H₄³⁺ as a flat trigonal pyramid: a two-sided bound from Temple's inequality, with the next level bounded by Sturmians

An electron moves around these fixed nuclei, with positions (x, y, z) in bohr:
  1: charge 1 at (0, 0, 0.72)
  2: charge 1 at (2.21, 0, −0.24)
  3: charge 1 at (−1.1, 1.91, −0.24)
  4: charge 1 at (−1.1, −1.91, −0.24)
E is the ground-state energy. In atomic units, without the constant repulsion between the nuclei, H = −∇²/2 + V, where V is the sum over the nuclei of −(charge)/(distance from the nucleus). Write Δ for ∇².
A variational calculation with many Gaussians gives E ≈ −1.7948 (computed). It guides the search, but the proof does not rely on it. The task is to bound E from both sides, without a basis set. Proved bounds are rounded outwards at each step, and the window comes from the printed bounds.

Let E₁ be the next level among states that are even in y, as the lowest one is. On these states (H − E)(H − E₁) ≥ 0, as no level lies between. For a trial state with mean ⟨H⟩ < E₁ and variance σ² = ⟨H²⟩ − ⟨H⟩², that gives
  ⟨H⟩ − σ²/(E₁ − ⟨H⟩) ≤ E ≤ ⟨H⟩ (Temple's inequality).
E₁ may be replaced by a proved lower bound that is still above ⟨H⟩, but not by a variational estimate, which is too high. So first bound E₁ from below.

Let T = (k² − ∇²)/2. By the Birman–Schwinger principle, H has as many levels below −k²/2 as −kT⁻¹V has eigenvalues above k. For one nucleus of charge Z, that operator's eigenvalues are Z/n, and its eigenfunctions are the Sturmians of shell n, which are hydrogen-like orbitals that all have the exponent k. Keep the shells n ≤ N on each nucleus, and raise its other eigenvalues to Z/(N + 1). In the inner product ⟨f|T|g⟩, that gives
  −kT⁻¹V ≤ C + F,
where the number C is the sum of Z/(N + 1) over the nuclei, and F is the sum of Z(1/n − 1/(N + 1)) times the projection on each shell that is kept. F has finite rank, so its eigenvalues are those of a small matrix of the Sturmians' overlaps. These are polynomials times exponentials, such as (1 + kR) exp(−kR) for two 1s Sturmians a distance R apart. If C plus F's second largest eigenvalue on these states is at most k, then E₁ ≥ −k²/2. Each step tries one more shell on each group of nuclei, up to N = 3, and keeps the best if it gains enough. Here are the smallest such k, rounded up, as shells are added, where N is listed for the groups of nuclei {1} and {2, 3, 4}:
  N | size of the matrix | C | k | F's two largest eigenvalues | −k²/2, rounded down
  1, 1 | 3 | 2.000 | 2.5 | 0.515, 0.500 | −3.13
  2, 1 | 6 | 1.833 | 2.34 | 0.670, 0.503 | −2.74
  1, 2 | 10 | 1.500 | 2.17 | 0.677, 0.665 | −2.36 (kept)
  2, 2 | 13 | 1.333 | 2.01 | 0.747, 0.670 | −2.03
  1, 3 | 25 | 1.250 | 2 | 0.782, 0.749 | −2.00 (kept)
  2, 3 | 28 | 1.083 | 1.85 | 0.905, 0.759 | −1.72 (kept)
  3, 3 | 34 | 1.000 | 1.8 | 0.999, 0.792 | −1.62 (kept)
At k = 1.8, the condition was verified in interval arithmetic, which proves E₁ ≥ −1.62.

Terms that are alike share a coefficient, and are written as sums:
  Σ is over all the nuclei
  Σ_A is over nucleus 1
  Σ_B is over nuclei 2, 3 and 4
  Σ_K is over the pairs (1, 2), (1, 3) and (1, 4), 2.4 apart
Inside a sum, a is the electron's distance from the first nucleus and b from the second. So |∇a| = 1 and Δa = 2/a, and c = ∇a·∇b is the cosine of the angle between the directions to the two nuclei. Also r² = x² + y² + z².

Now take ψ = P, with P a combination of Slater-like functions, so that Hψ = VP − ΔP/2. The variance is the mean square of Hψ/ψ − ⟨H⟩, the deviation of the local energy. The tables of regions show where that is large, but do not steer the search. Each round scans a fixed list of functions, with exponents and constants sized from the variational calculation, skipping any that are nearly combinations of those in use. Of the candidates that do not raise ⟨H⟩ too far, it keeps the one that gives the least σ². The others shown are sampled afterwards, favouring a low σ² or ⟨H⟩ but leaving out near-ties with the one kept. These rounds are only computed, and the last state is then treated rigorously.

Using the computed E, draw an exponent at random near 0.9√(−2E), and round it. Start with equal orbitals on all the nuclei, P = Σ(exp(−1.7a)).
Then ⟨H⟩ ≈ −1.538 and σ² ≈ 1.1. As ⟨H⟩ is above −1.62, this gives no lower bound yet.

Round 1. The variance comes from these regions:
  region | probability | share of σ² | mean deviation there
  within 1 of nucleus 1 | 17% | 18% | within ±0.05
  within 1 of nucleus 2, 3 or 4 | 43% | 69% | 0.5
  in between | 37% | 12% | −0.5
  over 2 from every nucleus | 3% | 1% | −0.5
Some of the candidates have these Laplacians:
  f = Σ_B(exp(−1.7a)), Δf = Σ_B((2.89 − 3.4/a) exp(−1.7a)).
  f = exp(−1.7√(5 + r²)), Δf = (2.89r²/(5 + r²) + 1.7r²/((5 + r²)√(5 + r²)) − 5.1/√(5 + r²)) exp(−1.7√(5 + r²)).
  f = Σ_B(exp(−6a)), Δf = Σ_B((36 − 12/a) exp(−6a)).
  f = Σ_K(exp(−1.7a)/(3 + b)), Δf = Σ_K((−3.4/(a(3 + b)) + 2.89/(3 + b) − 2/(b(3 + b)²) + 3.4c/(3 + b)² + 2/(3 + b)³) exp(−1.7a)).
  f = exp(−3√(2 + r²)), Δf = (9r²/(2 + r²) + 3r²/((2 + r²)√(2 + r²)) − 9/√(2 + r²)) exp(−3√(2 + r²)).
  f = Σ_K(exp(−0.85a − 0.85b)), Δf = Σ_K((−1.7/a − 1.7/b + 1.445(1 + c)) exp(−0.85a − 0.85b)).
With the coefficients that minimize σ² for each of the 66 candidates, the results include:
  function | its coefficient | ⟨H⟩ | σ²
  Σ_B(exp(−1.7a)) | −0.50 | −1.620 | 1.07
  exp(−1.7√(5 + r²)) | 53 | −1.767 | 0.0808
  Σ_B(exp(−6a)) | −0.19 | −1.564 | 0.636
  Σ_K(exp(−1.7a)/(3 + b)) | 1.6 | −1.613 | 1.08
  exp(−3√(2 + r²)) | 68 | −1.641 | 0.594
  Σ_K(exp(−0.85a − 0.85b)) | 15 | −1.785 | 0.0221
Keep Σ_K(exp(−0.85a − 0.85b)). Rounded, P = Σ(exp(−1.7a)) + 15 Σ_K(exp(−0.85a − 0.85b)).
Then ⟨H⟩ ≈ −1.785 and σ² ≈ 0.022. Temple's correction is about 0.022/0.17 ≈ 0.13.

Round 2. The variance comes from these regions:
  region | probability | share of σ² | mean deviation there
  within 1 of nucleus 1 | 26% | 21% | −0.06
  within 1 of nucleus 2, 3 or 4 | 17% | 40% | 0.15
  in between | 52% | 35% | −0.01
  over 2 from every nucleus | 5% | 4% | −0.11
Some of the candidates have these Laplacians:
  f = Σ_K(exp(−1.7b)/(3 + a)), Δf = Σ_K((−3.4/(b(3 + a)) + 2.89/(3 + a) − 2/(a(3 + a)²) + 3.4c/(3 + a)² + 2/(3 + a)³) exp(−1.7b)).
  f = Σ_K(exp(−0.85a − 1.7b)), Δf = Σ_K((−1.7/a − 3.4/b + 0.7225(5 + 4c)) exp(−0.85a − 1.7b)).
  f = Σ_A(exp(−1.7a)/(3 + a)), Δf = Σ_A((−3.4/(a(3 + a)) + 2.89/(3 + a) − 2/(a(3 + a)²) + 3.4/(3 + a)² + 2/(3 + a)³) exp(−1.7a)).
With the coefficients that minimize σ² for each of the 65 candidates, the results include:
  function | its coefficient | ⟨H⟩ | σ²
  Σ_B(exp(−1.7a)) | −0.60 | −1.7882 | 0.0170
  Σ_K(exp(−1.7b)/(3 + a)) | −3.6 | −1.7898 | 0.0134
  Σ_K(exp(−0.85a − 1.7b)) | −4.9 | −1.7916 | 0.00673
  Σ_A(exp(−1.7a)/(3 + a)) | 2.7 | −1.7873 | 0.0188
Keep Σ_K(exp(−0.85a − 1.7b)). Rounded, P = Σ(exp(−1.7a)) + 9 Σ_K(exp(−0.85a − 0.85b)) − 5 Σ_K(exp(−0.85a − 1.7b)).
Then ⟨H⟩ ≈ −1.792 and σ² ≈ 0.0068. Temple's correction is about 0.0068/0.17 ≈ 0.040.

Round 3. The variance comes from these regions:
  region | probability | share of σ² | mean deviation there
  within 1 of nucleus 1 | 28% | 28% | −0.01
  within 1 of nucleus 2, 3 or 4 | 15% | 21% | 0.04
  in between | 52% | 45% | within ±0.005
  over 2 from every nucleus | 5% | 6% | −0.06
Some of the candidates have these Laplacians:
  f = z² exp(−1.7√(2 + r²))/(2 + r²), Δf = (2/(2 + r²) − 11.9z²/((2 + r²)√(2 + r²)) − 14z²/(2 + r²)² + 2.89r²z²/(2 + r²)² + 8.5r²z²/((2 + r²)²√(2 + r²)) + 8r²z²/(2 + r²)³) exp(−1.7√(2 + r²)).
  f = exp(−1.7√(2 + r²)), Δf = (2.89r²/(2 + r²) + 1.7r²/((2 + r²)√(2 + r²)) − 5.1/√(2 + r²)) exp(−1.7√(2 + r²)).
  f = z² exp(−3√(5 + r²)), Δf = (2 + 9r²z²/(5 + r²) + 3r²z²/((5 + r²)√(5 + r²)) − 21z²/√(5 + r²)) exp(−3√(5 + r²)).
  f = Σ_K(b exp(−1.7a)), Δf = Σ_K((2/b − 3.4b/a + 2.89b − 3.4c) exp(−1.7a)).
  f = Σ_B(a exp(−6a)), Δf = Σ_B((2/a − 24 + 36a) exp(−6a)).
With the coefficients that minimize σ² for each of the 64 candidates, the results include:
  function | its coefficient | ⟨H⟩ | σ²
  z² exp(−1.7√(2 + r²))/(2 + r²) | 5.2 | −1.7929 | 0.00482
  exp(−1.7√(2 + r²)) | 2.3 | −1.7924 | 0.00543
  z² exp(−3√(5 + r²)) | 130 | −1.7929 | 0.00468
  exp(−1.7√(5 + r²)) | 12 | −1.7928 | 0.00447
  Σ_K(b exp(−1.7a)) | no gain (meaning under about 1%)
  Σ_B(a exp(−6a)) | no gain
Keep exp(−1.7√(5 + r²)). Rounded, P = Σ(exp(−1.7a)) + 7 Σ_K(exp(−0.85a − 0.85b)) − 4 Σ_K(exp(−0.85a − 1.7b)) + 12 exp(−1.7√(5 + r²)).
Then ⟨H⟩ ≈ −1.793 and σ² ≈ 0.0045. Temple's correction is about 0.0045/0.17 ≈ 0.026.

Round 4. The variance comes from these regions:
  region | probability | share of σ² | mean deviation there
  within 1 of nucleus 1 | 27% | 34% | −0.03
  within 1 of nucleus 2, 3 or 4 | 15% | 35% | 0.03
  in between | 53% | 29% | 0.010
  over 2 from every nucleus | 5% | 2% | −0.023
Some of the candidates have these Laplacians:
  f = Σ_K(a exp(−1.7b)), Δf = Σ_K((2/a − 3.4a/b + 2.89a − 3.4c) exp(−1.7b)).
  f = Σ_K(b² exp(−1.7a)), Δf = Σ_K((6 − 3.4b²/a + 2.89b² − 6.8bc) exp(−1.7a)).
  f = Σ_K(ab exp(−0.85a − 0.85b)), Δf = Σ_K((2a/b + 2b/a − 1.7a(2 + c) − 1.7b(2 + c) + 2c + 1.445ab(1 + c)) exp(−0.85a − 0.85b)).
  f = Σ_K((a − b)² exp(−0.85a − 0.85b)), Δf = Σ_K((4(a − b)/a − 1.7(a − b)²/a − 4(a − b)/b − 1.7(a − b)²/b + 4(1 − c) + 1.445(1 + c)(a − b)²) exp(−0.85a − 0.85b)).
  f = Σ_A(a² exp(−3a)), Δf = Σ_A((6 − 18a + 9a²) exp(−3a)).
With the coefficients that minimize σ² for each of the 63 candidates, the results include:
  function | its coefficient | ⟨H⟩ | σ²
  Σ_K(a exp(−1.7b)) | −0.11 | −1.7938 | 0.00294
  Σ_K(b² exp(−1.7a)) | 0.037 | −1.7941 | 0.00277
  Σ_K(ab exp(−0.85a − 0.85b)) | no gain
  Σ_K((a − b)² exp(−0.85a − 0.85b)) | 0.89 | −1.7940 | 0.00189
  Σ_A(a² exp(−3a)) | −0.22 | −1.7927 | 0.00442
  z² exp(−3√(5 + r²)) | 83 | −1.7933 | 0.00372
Keep Σ_K((a − b)² exp(−0.85a − 0.85b)). Rounded, P = Σ(exp(−1.7a)) + 14 Σ_K(exp(−0.85a − 0.85b)) − 5 Σ_K(exp(−0.85a − 1.7b)) + 55 exp(−1.7√(5 + r²)) + 0.9 Σ_K((a − b)² exp(−0.85a − 0.85b)).
Then ⟨H⟩ ≈ −1.794 and σ² ≈ 0.0019. Temple's correction is about 0.0019/0.17 ≈ 0.011.

Round 5. The variance comes from these regions:
  region | probability | share of σ² | mean deviation there
  within 1 of nucleus 1 | 29% | 50% | within ±0.005
  within 1 of nucleus 2, 3 or 4 | 13% | 9% | −0.006
  in between | 53% | 37% | 0.001
  over 2 from every nucleus | 5% | 4% | −0.002
Some of the candidates have these Laplacians:
  f = Σ_K(exp(−1.7a − 0.85b)), Δf = Σ_K((−3.4/a − 1.7/b + 0.7225(5 + 4c)) exp(−1.7a − 0.85b)).
  f = Σ_A(a² exp(−6a)), Δf = Σ_A((6 − 36a + 36a²) exp(−6a)).
  f = Σ_K(ab exp(−3a − 3b)), Δf = Σ_K((2a/b + 2b/a − 6a(2 + c) − 6b(2 + c) + 2c + 18ab(1 + c)) exp(−3a − 3b)).
  f = Σ_K((a + b) exp(−0.85a − 0.85b)), Δf = Σ_K((2/a − 1.7(a + b)/a + 2/b − 1.7(a + b)/b − 3.4(1 + c) + 1.445(1 + c)(a + b)) exp(−0.85a − 0.85b)).
With the coefficients that minimize σ² for each of the 62 candidates, the results include:
  function | its coefficient | ⟨H⟩ | σ²
  Σ_K(exp(−1.7a − 0.85b)) | −5.0 | −1.79440 | 9.80×10⁻⁴
  Σ_K(a exp(−1.7b)) | no gain
  Σ_A(a² exp(−6a)) | 1.7 | −1.79403 | 0.00177
  Σ_K(ab exp(−3a − 3b)) | no gain
  Σ_K((a + b) exp(−0.85a − 0.85b)) | 1.6 | −1.79424 | 0.00108
Keep Σ_K(exp(−1.7a − 0.85b)). Rounded, P = Σ(exp(−1.7a)) + 25 Σ_K(exp(−0.85a − 0.85b)) − 8.7 Σ_K(exp(−0.85a − 1.7b)) + 72 exp(−1.7√(5 + r²)) + 2.2 Σ_K((a − b)² exp(−0.85a − 0.85b)) − 5 Σ_K(exp(−1.7a − 0.85b)).
Then ⟨H⟩ ≈ −1.7944 and σ² ≈ 0.0010. Temple's correction is about 0.0010/0.17 ≈ 0.0059.
One more round still finds a gain, but only five rounds were planned, so stop here.

For the last state kept, integration with interval arithmetic on boxes, with separate bounds at the nuclei and far away, gives −1.79456 ≤ ⟨H⟩ ≤ −1.79421 and σ² ≤ 0.00102. Temple's correction is at most 0.00102/0.174 ≤ 0.00587, which proves −1.80043 ≤ E ≤ −1.79421, a window of 0.0062.